Ground-state phase diagram of the hard-core lattice gas on the stacked honeycomb lattice

The infinite stacked honeycomb lattice consists of the integer points (x, y, z) with x − y not divisible by 3, with metric R² = x² + xy + y² + 2z². Each site has an occupation n = 0 or 1, and H = Σ V nᵢnⱼ − Σ μ nᵢ, counting each pair once, with couplings labelled by symmetry class. No two particles may form a pair of class 1 or 2.

class | R² | example | pairs per site
1 | 1 | (1,0,0) to (0,1,0) | 3/2
2 | 2 | (1,0,0) to (1,0,1) | 1
3 | 3 | (0,1,0) to (1,0,1), Δz = ±1 | 3
3′ | 3 | (2,0,0) to (0,1,0), Δz = 0 | 3

Bound the ground-state energy per site, E₀, for all real V₃, V₃′ and μ.

With spatial averages θ = ⟨n⟩ and P = ⟨nᵢnⱼ⟩, the energy per site is E = −μθ + 3V₃P₃ + 3V₃′P₃′. An inequality that holds in every state of a small cluster can be averaged over all the cluster's symmetry images. That makes it a linear constraint on these moments in any configuration, periodic or not. Below, a, b, c, … are the values on a cluster's sites, in order, and brackets give the classes of their pairs.

On the pair a (2,0,0), b (0,1,0) [in class 3′], L₁ = ⟨b(1−a)⟩ = θ − P₃′ ≥ 0.
On the equilateral triangle a (2,0,0), b (0,1,0), c (1,0,1) [ac, bc in class 3; ab in 3′], the integer N = a+b−c has ⟨N⟩ = θ and ⟨N²⟩ = 3θ − 4P₃ + 2P₃′, so N(N−1) ≥ 0 gives L₂ = θ − 2P₃ + P₃′ ≥ 0.
On the regular tetrahedron a (1,−1,0), b (2,0,0), c (0,1,0), d (1,0,1) [ad, bd, cd in 3; ab, ac, bc in 3′], N = a+b+c−d has ⟨N⟩ = 2θ and ⟨N²⟩ = 4θ − 6P₃ + 6P₃′, so N(N−1) ≥ 0 gives L₃ = θ − 3P₃ + 3P₃′ ≥ 0.
On the rectangle a (1,0,0), b (0,1,0), c (1,0,1), d (0,1,1) [ab, ac, bd, cd excluded; ad, bc in 3], N = a+b+c+d has ⟨N⟩ = 4θ and ⟨N²⟩ = 4θ + 4P₃, so (N−1)(N−2) ≥ 0 gives L₄ = 1 − 4θ + 2P₃ ≥ 0.
On the centred triangle a (1,−1,0), b (1,0,0), c (2,0,0), d (0,1,0) [ab, bc, bd excluded; ac, ad, cd in 3′], N = a+b+c+d has ⟨N⟩ = 4θ and ⟨N²⟩ = 4θ + 6P₃′, so (N−1)(N−2) ≥ 0 gives L₅ = 1 − 4θ + 3P₃′ ≥ 0.
On a (1,−1,0), b (1,0,0), c (2,0,0), d (0,1,0), e (1,0,1) [ab, bc, bd, be excluded; ae, ce, de in 3; ac, ad, cd in 3′], N = a+b+c+d−e has ⟨N⟩ = 3θ and ⟨N²⟩ = 5θ − 6P₃ + 6P₃′, so (N−1)(N−2) ≥ 0 gives L₆ = 1 − 2θ − 3P₃ + 3P₃′ ≥ 0.
On the sites of L₆, N = a+b+c+d+e has ⟨N⟩ = 5θ and ⟨N²⟩ = 5θ + 6P₃ + 6P₃′, so (N−1)(N−2) ≥ 0 gives L₇ = 1 − 5θ + 3P₃ + 3P₃′ ≥ 0.
On a (1,0,0), b (2,0,0), c (0,1,0), d (2,1,0), e (0,2,0), f (1,2,0), g (1,0,1), k (2,0,1), l (0,1,1), m (2,1,1), o (0,2,1), p (1,2,1), add these lines, whose means follow the arrows:
  −(a + b + c + d + e + f + g + k + l + m + o + p) → −12θ
  ak + al + bg + bm + cg + co + dk + dp + el + ep + fm + fo → 12P₃
  ad + ae + bc + bf + cf + de + gm + go + kl + kp + lp + mo → 12P₃′
Over 199 allowed states the least sum is −2, so L₈ = 1 − 6θ + 6P₃ + 6P₃′ ≥ 0.
On a (2,−2,0), b (0,−1,0), c (1,−1,0), d (3,−1,0), e (1,0,0), f (2,0,0), g (−1,1,0), k (0,1,0), l (2,1,0), m (0,2,0), o (2,−2,1), p (0,−1,1), r (1,−1,1), s (3,−1,1), t (1,0,1), u (2,0,1), v (−1,1,1), w (0,1,1), β (2,1,1), γ (0,2,1), add:
  −(a + b + d + g + l + m + o + p + s + v + β + γ) − 5(c + f + k + r + u + w) − 7(e + t) → −56θ
  2(ct + er + eu + ew + ft + kt) + ar + br + co + cp + du + fs + fβ + gw + kv + kγ + lu + mw → 24P₃
  ab + ae + be + cf + ck + de + dl + eg + el + em + fk + gm + op + ot + pt + ru + rw + st + sβ + tv + tβ + tγ + uw + vγ − (ad + bg + lm + os + pv + βγ) → 18P₃′
  cu + cw + fr + fw + kr + ku − (as + bv + do + gp + lγ + mβ) → 0, in a further class 5, with R² = 5
Over 9,307 allowed states the least sum is −13, so L₉ = 13 − 56θ + 24P₃ + 18P₃′ ≥ 0.

These, with the obvious P₃ ≥ 0 and P₃′ ≥ 0, enclose a polytope with 11 vertices. As E is linear, its least value at a vertex bounds E₀ from below.

vertex | k with Lₖ = 0 | θ | P₃ | P₃′ | E
I | 1, 2, 3 | 0 | 0 | 0 | 0
II | 1, 2, 4, 6 | 1/2 | 1/2 | 1/2 | (3V₃ + 3V₃′ − μ)/2
III | 1, 4 | 1/4 | 0 | 1/4 | (3V₃′ − μ)/4
IV | 4, 7, 8 | 1/4 | 0 | 1/12 | (V₃′ − μ)/4
V | 8 | 1/6 | 0 | 0 | −μ/6
VI | 3, 5, 7, 8 | 1/4 | 1/12 | 0 | (V₃ − μ)/4
VII | 2, 3, 5, 6 | 1/3 | 2/9 | 1/9 | (2V₃ + V₃′ − μ)/3
VIII | 4, 5, 6 | 3/8 | 1/4 | 1/6 | (6V₃ + 4V₃′ − 3μ)/8
IX | 4, 5, 9 | 5/16 | 1/8 | 1/12 | (6V₃ + 4V₃′ − 5μ)/16
X | 5, 7, 9 | 7/24 | 7/72 | 1/18 | (7V₃ + 4V₃′ − 7μ)/24
XI | 4, 7, 9 | 2/7 | 1/14 | 1/14 | (3V₃ + 3V₃′ − 4μ)/14

Periodic structures realize these:
I: the empty lattice.
II: particles only where 2x − 2y + 3z ≡ 1, 2 mod 6 (4-site cell, space group P6₃/mmc).
III: particles only where 2x − 2y + 3z ≡ 1 mod 6 (4-site cell, space group P-6m2).
IV: particles only where x − y + 3z ≡ 1 mod 6 (4-site cell, space group Imm2).
V: particles only at (0,1,0), with periods (2,−1,−1), (1,1,1), (1,−2,1) (6-site cell, space group R32).
VI: particles only at (0,1,0), (1,0,1), with periods (1,1,1), (1,1,−1), (−3,3,1) (8-site cell, space group Fmmm).
VII: particles only at (2,0,0), (0,1,0), (1,0,1), (0,2,1), with periods (0,0,2), (3,−3,0), (0,3,1) (12-site cell, space group Ibam).
VIII: particles only at (0,−1,0), (2,0,0), (0,1,0), (1,2,0), (1,0,1), (0,2,1), with periods (0,0,2), (3,0,1), (−2,4,0) (16-site cell, space group Cmcm).
IX: particles only at (1,0,−1), (0,−1,0), (0,1,0), (2,1,0), (−1,3,0), (1,3,0), (−1,0,1), (1,0,1), (1,2,1), (−1,1,2), (0,2,2), (0,4,2), (−1,0,3), (1,0,3), (0,2,4), with periods (4,−2,−2), (2,2,2), (2,−4,2) (48-site cell, space group R32).

No structure was found for X or XI, so the bounds do not meet everywhere. At μ = 195, V₃ = 29, V₃′ = 21, for example, XI and IX give −45 ≤ E₀ ≤ −717/16, a gap of 0.42% of the range of the realized vertices' energies, −717/16 to 0. A structure found away from the vertices narrows this gap. A realized vertex is a ground state wherever no adjacent vertex (in brackets) is lower, for example:
III: μ ≥ 3V₃′ (I), 6V₃ + 3V₃′ ≥ μ (II), V₃′ ≤ 0 (IV).
IV: V₃′ ≥ 0 (III), μ ≥ 3V₃′ (V), V₃ ≥ V₃′ (VI), 6V₃ ≥ V₃′ + μ (XI).
V: μ ≥ 0 (I), 3V₃′ ≥ μ (IV), 3V₃ ≥ μ (VI).
VI: μ ≥ V₃ (I), V₃′ ≥ V₃ (IV), μ ≥ 3V₃ (V), 5V₃ + 4V₃′ ≥ μ (VII), V₃ + 4V₃′ ≥ μ (X).
VII: μ ≥ 2V₃ + V₃′ (I), 5V₃ + 7V₃′ ≥ μ (II), μ ≥ 5V₃ + 4V₃′ (VI), 2V₃ + 4V₃′ ≥ μ (VIII).
VIII: 6V₃ + 8V₃′ ≥ μ (II), μ ≥ 2V₃ + 4V₃′ (VII), μ ≥ 6V₃ + 4V₃′ (IX).
IX: 6V₃ + 4V₃′ ≥ μ (VIII), μ ≥ 4V₃ + 4V₃′ (X), 3μ ≥ 18V₃ + 4V₃′ (XI).

The last table starts from the box in which each moment has its own range, and admits the Lₖ by cluster size. It counts the region's vertices and those that a structure realizes. The searches whose results were kept took 0.9 s, with candidate clusters and inequalities already listed.

inequalities | vertices | realized | relative volume
none | 8 | 1 | 126
up to 2 sites | 6 | 1 | 62.9
up to 3 sites | 5 | 1 | 31.5
up to 4 sites | 7 | 5 | 1.02
up to 5 sites | 9 | 7 | 1.005
up to 12 sites | 9 | 8 | 1.0001
up to 20 sites | 11 | 9 | 1.0000